CH₃⁸⁺ as an irregular cluster: a two-sided bound from Temple's inequality, with the next level bounded by Sturmians

An electron moves around these fixed nuclei, with positions (x, y, z) in bohr:
  1: charge 6 at (−0.01, 0, 0)
  2: charge 1 at (0.27, 0.05, 0.28)
  3: charge 1 at (0.6, −0.27, 0.1)
  4: charge 1 at (0.74, 0.18, 0.05)
E is the ground-state energy. In atomic units, without the constant repulsion between the nuclei, H = −∇²/2 + V, where V is the sum over the nuclei of −(charge)/(distance from the nucleus). Write Δ for ∇².
A variational calculation with many Gaussians gives E ≈ −23.332 (computed). It guides the search, but the proof does not rely on it. The task is to bound E from both sides, without a basis set. Proved bounds are rounded outwards at each step, and the window comes from the printed bounds.

Let E₁ be the next level. On these states (H − E)(H − E₁) ≥ 0, as no level lies between. For a trial state with mean ⟨H⟩ < E₁ and variance σ² = ⟨H²⟩ − ⟨H⟩², that gives
  ⟨H⟩ − σ²/(E₁ − ⟨H⟩) ≤ E ≤ ⟨H⟩ (Temple's inequality).
E₁ may be replaced by a proved lower bound that is still above ⟨H⟩, but not by a variational estimate, which is too high. So first bound E₁ from below.

Let T = (k² − ∇²)/2. By the Birman–Schwinger principle, H has as many levels below −k²/2 as −kT⁻¹V has eigenvalues above k. For one nucleus of charge Z, that operator's eigenvalues are Z/n, and its eigenfunctions are the Sturmians of shell n, which are hydrogen-like orbitals that all have the exponent k. Keep the shells n ≤ N on each nucleus, and raise its other eigenvalues to Z/(N + 1). In the inner product ⟨f|T|g⟩, that gives
  −kT⁻¹V ≤ C + F,
where the number C is the sum of Z/(N + 1) over the nuclei, and F is the sum of Z(1/n − 1/(N + 1)) times the projection on each shell that is kept. F has finite rank, so its eigenvalues are those of a small matrix of the Sturmians' overlaps. These are polynomials times exponentials, such as (1 + kR) exp(−kR) for two 1s Sturmians a distance R apart. If C plus F's second largest eigenvalue on these states is at most k, then E₁ ≥ −k²/2. Here are the smallest such k, rounded up, as shells are added:
  N | size of the matrix | C | k | F's two largest eigenvalues | −k²/2, rounded down
  1 | 4 | 4.500 | 5.2 | 3.107, 0.696 | −13.6
  2 | 20 | 3.000 | 4.73 | 4.347, 1.724 | −11.2
One more step, not shown, raises the bound by less than 5% of its distance from the computed E, so it is not kept. At k = 4.73, the condition was verified in interval arithmetic, which proves E₁ ≥ −11.2.

Terms that are alike share a coefficient, and are written as sums:
  Σ is over all the nuclei
  Σ_A is over nucleus 1
  Σ_C is over nucleus 3
  Σ_D is over nucleus 4
  Σ_K is over the pair (1, 2), 0.40 apart
  Σ_M is over the pair (2, 3), 0.49 apart
  Σ_N is over the pair (2, 4), 0.54 apart
  Σ_O is over the pair (1, 3), 0.67 apart
  Σ_U is over the triple (1, 2, 3)
Inside a sum, a, b and d are the electron's distances from the first, second and third nucleus. So |∇a| = 1 and Δa = 2/a, and c = ∇a·∇b is the cosine of the angle between the directions to the two nuclei. Also r² = x² + y² + z².

Now take ψ = P, with P a combination of Slater-like functions, so that Hψ = VP − ΔP/2. The variance is the mean square of Hψ/ψ − ⟨H⟩, the deviation of the local energy. The tables of regions show where that is large, but do not steer the search. Each round scans a fixed list of functions, with exponents and constants sized from the variational calculation, skipping any that are nearly combinations of those in use. Of the candidates that do not raise ⟨H⟩ too far, it keeps the one that gives the least σ². The others shown are sampled afterwards, favouring a low σ² or ⟨H⟩ but leaving out near-ties with the one kept. These rounds are only computed, and the last state is then treated rigorously.

Using the computed E, draw an exponent at random near 0.9√(−2E), and round it. Start with equal orbitals on all the nuclei, P = Σ(exp(−6.4a)).
Then ⟨H⟩ ≈ −12.90 and σ² ≈ 570. Temple's correction is about 570/1.7 ≈ 340.

Round 1. The variance comes from these regions:
  region | probability | share of σ² | mean deviation there
  within 0.1 of nucleus 1 | 3% | 2% | −18
  within 0.1 of nucleus 2 | 3% | 25% | 46
  within 0.1 of nucleus 3 | 3% | 28% | 60
  within 0.1 of nucleus 4 | 2% | 29% | 60
  in between | 86% | 16% | −4
  over 0.5 from every nucleus | 3% | under 0.5% | −9
Some of the candidates have these Laplacians:
  f = Σ_M(b² exp(−6.4a)), Δf = Σ_M((6 − 12.8b²/a + 40.96b² − 25.6bc) exp(−6.4a)).
  f = Σ_N((a + b)² exp(−3.2a − 3.2b)), Δf = Σ_N((4(a + b)/a − 6.4(a + b)²/a + 4(a + b)/b − 6.4(a + b)²/b + 4(1 + c) − 25.6(1 + c)(a + b) + 20.48(1 + c)(a + b)²) exp(−3.2a − 3.2b)).
  f = Σ_D(exp(−20a)), Δf = Σ_D((400 − 40/a) exp(−20a)).
  f = Σ_K(exp(−6.4a)/(0.5 + b)), Δf = Σ_K((−12.8/(a(0.5 + b)) + 40.96/(0.5 + b) − 2/(b(0.5 + b)²) + 12.8c/(0.5 + b)² + 2/(0.5 + b)³) exp(−6.4a)).
With the coefficients that minimize σ² for each of the 90 candidates, the results include:
  function | its coefficient | ⟨H⟩ | σ²
  Σ_M(b² exp(−6.4a)) | 2.9 | −13.45 | 557
  Σ_N((a + b)² exp(−3.2a − 3.2b)) | 67 | −13.13 | 51.5
  Σ_D(exp(−20a)) | −0.39 | −13.38 | 452
  Σ_K(exp(−6.4a)/(0.5 + b)) | 100 | −22.88 | 25.3
Keep Σ_K(exp(−6.4a)/(0.5 + b)). Rounded, P = Σ(exp(−6.4a)) + 100 Σ_K(exp(−6.4a)/(0.5 + b)).
Then ⟨H⟩ ≈ −22.9 and σ² ≈ 25. Temple's correction is about 25/12 ≈ 2.1.

Round 2. The variance comes from these regions:
  region | probability | share of σ² | mean deviation there
  within 0.1 of nucleus 1 | 14% | 36% | 5
  within 0.1 of nucleus 2 | 1% | 8% | 12
  over 0.5 from every nucleus | 2% | 1% | −4.2
  elsewhere | 83% | 55% | −0.9
Some of the candidates have these Laplacians:
  f = Σ_K(exp(−6.4a)/(0.2 + b)), Δf = Σ_K((−12.8/(a(0.2 + b)) + 40.96/(0.2 + b) − 2/(b(0.2 + b)²) + 12.8c/(0.2 + b)² + 2/(0.2 + b)³) exp(−6.4a)).
  f = Σ_K(exp(−6.4a − 3.2b)), Δf = Σ_K((−12.8/a − 6.4/b + 10.24(5 + 4c)) exp(−6.4a − 3.2b)).
  f = Σ_K(b exp(−6.4a)), Δf = Σ_K((2/b − 12.8b/a + 40.96b − 12.8c) exp(−6.4a)).
  f = Σ_M((b − a) exp(−6.4b)), Δf = Σ_M((−2/a + 2/b − 12.8(b − a)/b + 12.8(c − 1) + 40.96(b − a)) exp(−6.4b)).
With the coefficients that minimize σ² for each of the 89 candidates, the results include:
  function | its coefficient | ⟨H⟩ | σ²
  Σ_K(exp(−6.4a)/(0.2 + b)) | −16 | −23.11 | 15.2
  Σ_K(exp(−6.4a − 3.2b)) | −110 | −23.20 | 8.92
  Σ_K(b exp(−6.4a)) | 110 | −23.19 | 7.31
  Σ_M((b − a) exp(−6.4b)) | no gain (meaning under about 1%)
Keep Σ_K(b exp(−6.4a)). Rounded, P = Σ(exp(−6.4a)) + 100 Σ_K(exp(−6.4a)/(0.5 + b)) + 100 Σ_K(b exp(−6.4a)).
Then ⟨H⟩ ≈ −23.21 and σ² ≈ 7.4. Temple's correction is about 7.4/12 ≈ 0.62.

Round 3. The variance comes from these regions:
  region | probability | share of σ² | mean deviation there
  within 0.1 of nucleus 1 | 14% | 66% | 4
  within 0.1 of nucleus 2 | under 0.5% | 3% | 3
  over 0.5 from every nucleus | 3% | 1% | 1.0
  elsewhere | 83% | 30% | −0.7
Some of the candidates have these Laplacians:
  f = Σ_A(a exp(−6.4a)), Δf = Σ_A((2/a − 25.6 + 40.96a) exp(−6.4a)).
  f = exp(−6.4√(0.05 + r²)), Δf = (40.96r²/(0.05 + r²) + 6.4r²/((0.05 + r²)√(0.05 + r²)) − 19.2/√(0.05 + r²)) exp(−6.4√(0.05 + r²)).
  f = Σ_N(exp(−10a − 10b)), Δf = Σ_N((−20/a − 20/b + 200 + 200c) exp(−10a − 10b)).
  f = Σ_O(ab exp(−5a − 5b)), Δf = Σ_O((2a/b + 2b/a − 10a(2 + c) − 10b(2 + c) + 2c + 50ab(1 + c)) exp(−5a − 5b)).
With the coefficients that minimize σ² for each of the 88 candidates, the results include:
  function | its coefficient | ⟨H⟩ | σ²
  Σ_A(a exp(−6.4a)) | 110 | −23.255 | 1.88
  exp(−6.4√(0.05 + r²)) | 57 | −23.257 | 1.73
  Σ_N(exp(−10a − 10b)) | no gain
  Σ_O(ab exp(−5a − 5b)) | 780 | −23.289 | 3.03
Keep exp(−6.4√(0.05 + r²)). Rounded, P = Σ(exp(−6.4a)) + 140 Σ_K(exp(−6.4a)/(0.5 + b)) + 130 Σ_K(b exp(−6.4a)) + 60 exp(−6.4√(0.05 + r²)).
Then ⟨H⟩ ≈ −23.26 and σ² ≈ 1.7. Temple's correction is about 1.7/12 ≈ 0.14.

Round 4. The variance comes from these regions:
  region | probability | share of σ² | mean deviation there
  within 0.1 of nucleus 1 | 12% | 4% | −0.2
  within 0.1 of nucleus 2 | under 0.5% | 6% | 1
  over 0.5 from every nucleus | 4% | 5% | 1.1
  elsewhere | 84% | 85% | within ±0.05
Some of the candidates have these Laplacians:
  f = Σ_C(exp(−10a)), Δf = Σ_C((100 − 20/a) exp(−10a)).
  f = y exp(−10√(0.05 + r²)), Δf = (100r²y/(0.05 + r²) + 10r²y/((0.05 + r²)√(0.05 + r²)) − 50y/√(0.05 + r²)) exp(−10√(0.05 + r²)).
  f = Σ_K(exp(−10a − 10b)), Δf = Σ_K((−20/a − 20/b + 200 + 200c) exp(−10a − 10b)).
With the coefficients that minimize σ² for each of the 87 candidates, the results include:
  function | its coefficient | ⟨H⟩ | σ²
  Σ_C(exp(−10a)) | no gain
  Σ_U((a + b + d) exp(−2.2a − 2.2b − 2.2d)) | −230 | −23.305 | 0.957
  y exp(−10√(0.05 + r²)) | no gain
  Σ_K(exp(−10a − 10b)) | −95 | −23.280 | 1.15
Keep Σ_U((a + b + d) exp(−2.2a − 2.2b − 2.2d)). Rounded, P = Σ(exp(−6.4a)) − 760 Σ_K(exp(−6.4a)/(0.5 + b)) − 700 Σ_K(b exp(−6.4a)) − 200 exp(−6.4√(0.05 + r²)) − 230 Σ_U((a + b + d) exp(−2.2a − 2.2b − 2.2d)).
Then ⟨H⟩ ≈ −23.305 and σ² ≈ 0.97. Temple's correction is about 0.97/12 ≈ 0.081.

Round 5. The variance comes from these regions:
  region | probability | share of σ² | mean deviation there
  within 0.1 of nucleus 1 | 12% | 5% | −0.1
  within 0.1 of nucleus 2 | under 0.5% | 8% | 1.9
  within 0.1 of nucleus 4 | under 0.5% | 2% | −13
  over 0.5 from every nucleus | 4% | 13% | 1.6
  elsewhere | 84% | 72% | −0.1
Some of the candidates have these Laplacians:
  f = Σ_K(ab exp(−3.2a − 3.2b)), Δf = Σ_K((2a/b + 2b/a − 6.4a(2 + c) − 6.4b(2 + c) + 2c + 20.48ab(1 + c)) exp(−3.2a − 3.2b)).
  f = Σ_O((a² − b²) exp(−10a)), Δf = Σ_O((−60a + 20b²/a + 100a² − 100b² + 40bc) exp(−10a)).
  f = Σ_O(b² exp(−6.4a)), Δf = Σ_O((6 − 12.8b²/a + 40.96b² − 25.6bc) exp(−6.4a)).
With the coefficients that minimize σ² for each of the 86 candidates, the results include:
  function | its coefficient | ⟨H⟩ | σ²
  Σ_K(ab exp(−3.2a − 3.2b)) | 72 | −23.306 | 0.943
  Σ_O((a² − b²) exp(−10a)) | 53 | −23.306 | 0.942
  Σ_K(exp(−6.4a − 3.2b)) | −300 | −23.321 | 0.389
  Σ_K(exp(−10a − 10b)) | −250 | −23.317 | 0.466
  Σ_O(b² exp(−6.4a)) | 700 | −23.308 | 0.813
Keep Σ_K(exp(−6.4a − 3.2b)). Rounded, P = Σ(exp(−6.4a)) + 370 Σ_K(exp(−6.4a)/(0.5 + b)) + 90 Σ_K(b exp(−6.4a)) + 70 exp(−6.4√(0.05 + r²)) + 80 Σ_U((a + b + d) exp(−2.2a − 2.2b − 2.2d)) − 300 Σ_K(exp(−6.4a − 3.2b)).
Then ⟨H⟩ ≈ −23.321 and σ² ≈ 0.40. Temple's correction is about 0.40/12 ≈ 0.033.
One more round still finds a gain, but only five rounds were planned, so stop here.

For the last state kept, integration with interval arithmetic on boxes, with separate bounds at the nuclei and far away, gives −23.3240 ≤ ⟨H⟩ ≤ −23.3174 and σ² ≤ 0.401. Temple's correction is at most 0.401/12.1 ≤ 0.0332, which proves −23.3572 ≤ E ≤ −23.3174, a window of 0.040.